A sum of squares for spinless fermions on a bow tie

The c are fermion operators, and n = c†c. There are N particles. Enclose the lowest eigenvalue E₀ of
  (a) H = 2n₁n₂ + 2n₁n₃ + 2n₂n₃ + 2n₃n₄ + 2n₃n₅ + 2n₄n₅ − (3c†₁c₂ + 3c†₁c₃ + 3c†₂c₃ + 3c†₃c₄ + 3c†₃c₅ + 3c†₄c₅ + h.c.); N = 2
  (b) H = −2n₁n₂ + n₁n₃ + n₂n₃ + n₃n₄ + n₃n₅ − 2n₄n₅ − (c†₁c₂ + c†₁c₃ + c†₂c₃ + c†₃c₄ + c†₃c₅ + c†₄c₅ + h.c.); N = 3

Bounds are rounded outwards (lower ones down, upper ones up). Unless stated otherwise, percentages come from the rounded numbers as printed.

(a) The aim is to write the energy as a constant plus squares A†A, whose means cannot be negative. H is unchanged by complex conjugation and the site permutations (1 4 2 5) and (1 2). Average the ground state over the group that these generate, and write ≃ between operators that then have equal means. Then H ≃ −12c†₁c₂ − 24c†₁c₃ + 4n₁n₂ + 8n₁n₃. Take
  A₁ = c₄ − c₅ + n₄c₅ − n₅c₄
    A₁†A₁ = n₄ + n₅ − 2n₄n₅ − (c†₄c₅ + h.c.) ≃ 2n₁ − 2c†₁c₂ − 2n₁n₂
  A₂ = 3c†₁ + 3c†₂ + 12c†₃ + 8c†₄ + 8c†₅ − 6n₁c†₃ − 6n₂c†₃ − 3n₃c†₁ − 3n₃c†₂
    A₂†A₂ = 290 − 117n₁ − 117n₂ − 162n₃ − 64n₄ − 64n₅ + 72n₁n₂ + 117n₁n₃ + 117n₂n₃ − 72n₁n₂n₃ − (9c†₁c₂ + 24c†₁c₄ + 24c†₁c₅ + 24c†₂c₄ + 24c†₂c₅ + 96c†₃c₄ + 96c†₃c₅ + 64c†₄c₅ − 48n₁c†₃c₄ − 48n₁c†₃c₅ − 48n₂c†₃c₄ − 48n₂c†₃c₅ − 9n₃c†₁c₂ − 24n₃c†₁c₄ − 24n₃c†₁c₅ − 24n₃c†₂c₄ − 24n₃c†₂c₅ + h.c.) ≃ 290 − 362n₁ − 162n₃ − 146c†₁c₂ − 384c†₁c₃ − 192c†₁c₄ + 72n₁n₂ + 234n₁n₃ + 384n₁c†₃c₄ + 18n₃c†₁c₂ + 192n₃c†₁c₄ − 72n₁n₂n₃
  A₃ = n₁ + 2n₂ − 8n₃ + 8c†₃c₁ + 4c†₃c₄ − 3c†₄c₃ − c†₅c₃ + 5n₁n₂ − 4n₃n₄ − 4n₃n₅
    A₃†A₃ = 65n₁ + 4n₂ + 74n₃ + 16n₄ + 59n₁n₂ − 80n₁n₃ − 32n₂n₃ + 55n₃n₄ + 79n₃n₅ − 80n₁n₂n₃ − 8n₁n₃n₄ − 8n₁n₃n₅ − 16n₂n₃n₄ − 16n₂n₃n₅ + 32n₃n₄n₅ − 40n₁n₂n₃n₄ − 40n₁n₂n₃n₅ − (64c†₁c₃ − 32c†₁c₄ + 32c†₃c₄ − n₁c†₃c₄ + n₁c†₃c₅ − 16n₂c†₁c₃ − 2n₂c†₃c₄ + 2n₂c†₃c₅ + 32n₃c†₁c₄ + 3n₃c†₄c₅ + 32n₄c†₁c₃ + 32n₅c†₁c₃ + 16n₅c†₃c₄ − 5n₁n₂c†₃c₄ + 5n₁n₂c†₃c₅ + h.c.) ≃ 85n₁ + 74n₃ − 192c†₁c₃ + 64c†₁c₄ + 59n₁n₂ + 22n₁n₃ − 128n₁c†₃c₄ − 6n₃c†₁c₂ − 64n₃c†₁c₄ − 48n₁n₂n₃ − 48n₁n₃n₄ − 80n₁n₂n₃n₄
  (Σn − 2) ≃ −2 + 4n₁ + n₃, whose mean is 0
Let W = 167A₁†A₁ + A₂†A₂ + 3A₃†A₃ − 57(Σn − 2), and compare it with the energy term by term:
operator | coefficient in W | in 40H
c†₁c₂ | 167·(−2) − 146 = −480 | −480
c†₁c₃ | −384 + 3·(−192) = −960 | −960
n₁n₂ | 167·(−2) + 72 + 3·59 = −85 | 160
n₁n₃ | 234 + 3·22 = 300 | 320
n₁ | 167·2 − 362 + 3·85 − 57·4 = −1 | 0
c†₁c₄ | −192 + 3·64 = 0 | 0
n₃c†₁c₄ | 192 + 3·(−64) = 0 | 0
n₁c†₃c₄ | 384 + 3·(−128) = 0 | 0
n₃ | −162 + 3·74 − 57 = 3 | 0
n₃c†₁c₂ | 18 + 3·(−6) = 0 | 0
n₁n₂n₃ | −72 + 3·(−48) = −216 | 0
n₁n₃n₄ | 3·(−48) = −144 | 0
n₁n₂n₃n₄ | 3·(−80) = −240 | 0
1 | 290 − 57·(−2) = 404 | 0
So 40H ≃ W − 404 + n₁ − 3n₃ + 245n₁n₂ + 20n₁n₃ + 216n₁n₂n₃ + 144n₁n₃n₄ + 240n₁n₂n₃n₄. As ⟨W⟩ ≥ 0 and products of n's have means in [0, 1] and the other terms in [−½, ½], E₀ ≥ (−404 − 3)/40 = −10.175.

For an upper bound, take the state (unnormalized; a ket lists its sites' occupations, and its own creation operators stand in the order of those sites):
  2|10100⟩ + 3|10010⟩ + 3|10001⟩ + 2|01100⟩ + 3|01010⟩ + 3|01001⟩ + 2|00110⟩ + 2|00101⟩ on sites 1, 2, 3, 4 and 5, with ⟨c†₁c₂⟩ = ⟨c†₄c₅⟩ = 11/26, ⟨c†₁c₃⟩ = ⟨c†₂c₃⟩ = ⟨c†₃c₄⟩ = ⟨c†₃c₅⟩ = 3/13, ⟨n₁n₂⟩ = ⟨n₄n₅⟩ = 0, ⟨n₁n₃⟩ = ⟨n₂n₃⟩ = ⟨n₃n₄⟩ = ⟨n₃n₅⟩ = 1/13
This gives −12·(11/26) − 24·(3/13) = −138/13 from the hopping and 8·(1/13) = 8/13 from the interaction. So ⟨H⟩ = −10.

Hence −10.175 ≤ E₀ ≤ −10, a gap of 1.6% of the energy that the trial state gains by hopping (10.615). Numerically (uncertified) E₀ ≈ −10.0000, so the lower bound has all of the slack. Of the unrounded lower bound's slack in the ground state, in shares rounded to add up, the squares in turn hold 0%, 4%, 38%, and the leftover terms 58%.

(b) Average as before. Then H ≃ −4c†₁c₂ − 8c†₁c₃ − 4n₁n₂ + 4n₁n₃. Take
  A₁ = 2c₁ + 2c₂ − 5c₃ + 3c₄ + c₅ − 3n₄c₃ − 3n₅c₄
    A₁†A₁ = 4n₁ + 4n₂ + 25n₃ + 9n₄ + n₅ + 39n₃n₄ − 9n₄n₅ + (4c†₁c₂ − 10c†₁c₃ + 6c†₁c₄ + 2c†₁c₅ − 10c†₂c₃ + 6c†₂c₄ + 2c†₂c₅ − 15c†₃c₄ − 5c†₃c₅ + 3c†₄c₅ − 6n₄c†₁c₃ − 6n₄c†₂c₃ − 3n₄c†₃c₅ − 6n₅c†₁c₄ − 6n₅c†₂c₄ + 15n₅c†₃c₄ + h.c.) ≃ 18n₁ + 25n₃ + 14c†₁c₂ − 80c†₁c₃ + 32c†₁c₄ − 9n₁n₂ + 39n₁n₃ + 24n₁c†₂c₃ − 24n₁c†₂c₄ − 24n₁c†₃c₄
  A₂ = 4c†₂ + 4c†₃ + c†₄ + 3c†₅ − 3n₁c†₂ − 3n₁c†₃
    A₂†A₂ = 42 − 30n₁ − 16n₂ − 16n₃ − n₄ − 9n₅ + 15n₁n₂ + 15n₁n₃ − (16c†₂c₃ + 4c†₂c₄ + 12c†₂c₅ + 4c†₃c₄ + 12c†₃c₅ + 3c†₄c₅ − 15n₁c†₂c₃ − 3n₁c†₂c₄ − 9n₁c†₂c₅ − 3n₁c†₃c₄ − 9n₁c†₃c₅ + h.c.) ≃ 42 − 56n₁ − 16n₃ − 6c†₁c₂ − 64c†₁c₃ − 32c†₁c₄ + 15n₁n₂ + 15n₁n₃ + 30n₁c†₂c₃ + 24n₁c†₂c₄ + 24n₁c†₃c₄
  A₃ = 10n₁ − 9n₂ − 7c†₁c₂ + 9c†₂c₁ + 3c†₃c₁ − 3c†₃c₂ − n₂n₃
    A₃†A₃ = 190n₁ + 139n₂ − 310n₁n₂ − 9n₁n₃ + 10n₂n₃ − 20n₁n₂n₃ − (160c†₁c₂ + 57n₁c†₂c₃ + 51n₂c†₁c₃ + h.c.) ≃ 329n₁ − 320c†₁c₂ − 310n₁n₂ + n₁n₃ − 216n₁c†₂c₃ − 20n₁n₂n₃
  (Σn − 3) ≃ −3 + 4n₁ + n₃, whose mean is 0
Let W = 4A₁†A₁ + 4A₂†A₂ + A₃†A₃ − 44(Σn − 3):
operator | in W | in 72H
c†₁c₂ | 4·14 + 4·(−6) − 320 = −288 | −288
c†₁c₃ | 4·(−80) + 4·(−64) = −576 | −576
n₁n₂ | 4·(−9) + 4·15 − 310 = −286 | −288
n₁n₃ | 4·39 + 4·15 + 1 = 217 | 288
n₁ | 4·18 + 4·(−56) + 329 − 44·4 = 1 | 0
c†₁c₄ | 4·32 + 4·(−32) = 0 | 0
n₁c†₃c₄ | 4·(−24) + 4·24 = 0 | 0
n₁c†₂c₄ | 4·(−24) + 4·24 = 0 | 0
n₃ | 4·25 + 4·(−16) − 44 = −8 | 0
n₁c†₂c₃ | 4·24 + 4·30 − 216 = 0 | 0
n₁n₂n₃ | −20 | 0
1 | 4·42 − 44·(−3) = 300 | 0
So 72H ≃ W − 300 − n₁ + 8n₃ − 2n₁n₂ + 71n₁n₃ + 20n₁n₂n₃. Thus E₀ ≥ (−300 − 1 − 2)/72 = −101/24 ≥ −4.2084.

For an upper bound, take the state:
  3|11100⟩ + 6|11010⟩ + 6|11001⟩ + |10110⟩ + |10101⟩ − |01110⟩ − |01101⟩ on sites 1, 2, 3, 4 and 5, with ⟨c†₁c₂⟩ = −2/85, ⟨c†₁c₃⟩ = ⟨c†₂c₃⟩ = 12/85, ⟨c†₃c₄⟩ = ⟨c†₃c₅⟩ = 18/85, ⟨c†₄c₅⟩ = 38/85, ⟨n₁n₂⟩ = 81/85, ⟨n₁n₃⟩ = ⟨n₂n₃⟩ = 11/85, ⟨n₃n₄⟩ = ⟨n₃n₅⟩ = 2/85, ⟨n₄n₅⟩ = 0
This gives −2·(−2/85) − 4·(12/85) − 4·(18/85) − 2·(38/85) = −192/85 from the hopping and −2·(81/85) + 2·(11/85) + 2·(2/85) = −8/5 from the interaction. So ⟨H⟩ = −328/85 ≤ −3.8588.

Hence −4.2084 ≤ E₀ ≤ −3.8588, a gap of 15% of the energy that the trial state gains by hopping (2.259). Numerically E₀ ≈ −3.8595, so the lower bound has over 99% of the slack. The squares hold 27%, 25%, 10%, and the leftover terms 38%.